Thermal correlation of the spin-½ XYZ model on the dual bow-tie lattice with two types of bond at T = 16

The infinite dual bow-tie lattice has sites A, B and C in each cell (x,y). With a bare letter meaning cell 0, the bonds of type 1 are the translates of A–B, A–B(1,0) and A–C(0,−1); those of type 2 are the translates of B–C and B–C(−1,0). Each site has Pauli matrices X, Y, Z, and H is the sum of −XᵢXⱼ + 2 YᵢYⱼ − 4 ZᵢZⱼ over bonds of type 1 and −(1/2) XᵢXⱼ + YᵢYⱼ − 2 ZᵢZⱼ over bonds of type 2. Bound ⟨Z₁Z₂⟩, where spin 1 is on A and spin 2 is on B, in any equilibrium state at temperature T = 16 that has all of H's symmetries.

Bounds are rounded outwards (lower ones down, upper ones up), and the gaps between them come from the printed numbers.

In equilibrium no local operator a can lower the free energy, which gives the energy–entropy balance ⟨a†[H,a]⟩/T ≥ ⟨a†a⟩ ln(⟨a†a⟩/⟨aa†⟩). The right side is convex, and so at least its tangent (1 + t)⟨a†a⟩ − c⟨aa†⟩ whenever c ≥ eᵗ.

Number the nearby sites 3 = B(1,0), 4 = C(0,−1), 5 = A(−1,0), 6 = C, 7 = C(−1,0). Then [H, X₁] = −4iZ₁Y₂ − 8iY₁Z₂ − 4iZ₁Y₃ − 8iY₁Z₃ − 4iZ₁Y₄ − 8iY₁Z₄ and [H, Z₁] = 2iY₁X₂ + 4iX₁Y₂ + 2iY₁X₃ + 4iX₁Y₃ + 2iY₁X₄ + 4iX₁Y₄, and so on. Symmetry, with complex conjugation, reduces the averages needed below to m₁ = ⟨Z₁Z₂⟩, m₂ = ⟨Y₁Y₂⟩, m₃ = ⟨Y₁Y₄⟩, m₄ = ⟨Z₁Z₄⟩, m₅ = ⟨X₁X₂⟩ and m₆ = ⟨X₁X₄⟩. Each inequality is scaled to whole numbers.

For a lower bound:
a = X₁ has ⟨a†a⟩ = 1, ⟨aa†⟩ = 1 and ⟨a†[H,a]⟩ = 16m₁ − 8m₂ − 4m₃ + 8m₄, and with t = 0, c = 1 gives 4m₁ − 2m₂ − m₃ + 2m₄ ≥ 0.
a = −iY₁ has ⟨a†a⟩ = 1, ⟨aa†⟩ = 1 and ⟨a†[H,a]⟩ = 16m₁ + 8m₄ + 4m₅ + 2m₆, and with t = 0, c = 1 gives 8m₁ + 4m₄ + 2m₅ + m₆ ≥ 0.
The positive operator (1 − X₁X₃)(1 + Y₁Y₃) gives 1 + m₁ + m₂ − m₅ ≥ 0.
Added with weights 1, 1, 2, these make 2 + 14m₁ − m₃ + 6m₄ + m₆ ≥ 0. As no m exceeds 1 in size, m₁ ≥ −5/7.

Imposing this for every a on k connected sites, at 12 equally spaced t up to ±1.1, with stationarity and positive density matrices on k + 1 sites, is a semidefinite program. Gaps are relative to a 14-site cluster's uncertified 0.25.
k | shapes of k sites | unknown averages | m₁ ≥ | m₁ ≤ | gap | time
1 | 3 | 9 | −0.719 | 1.000 | 688% | 0.5 s
2 | 3 | 30 | 0.023 | 0.576 | 221% | 0.5 s
3 | 8 | 396 | 0.120 | 0.435 | 126% | 18 s

At k = 3, the range is [−1.000, 1.000] without the balance inequalities, [0.093, 0.964] with only the negative t, [0.107, 0.436] with only the positive t, and [0.117, 0.467] with four t up to ±0.9. Leaving out stationarity gives [0.119, 0.437]. At other temperatures, with the t spaced to suit, it is [0.055, 0.072] at T = 64, [0.094, 0.166] at T = 32, [0.080, 0.894] at T = 8 and [−0.002, 0.974] at T = 4.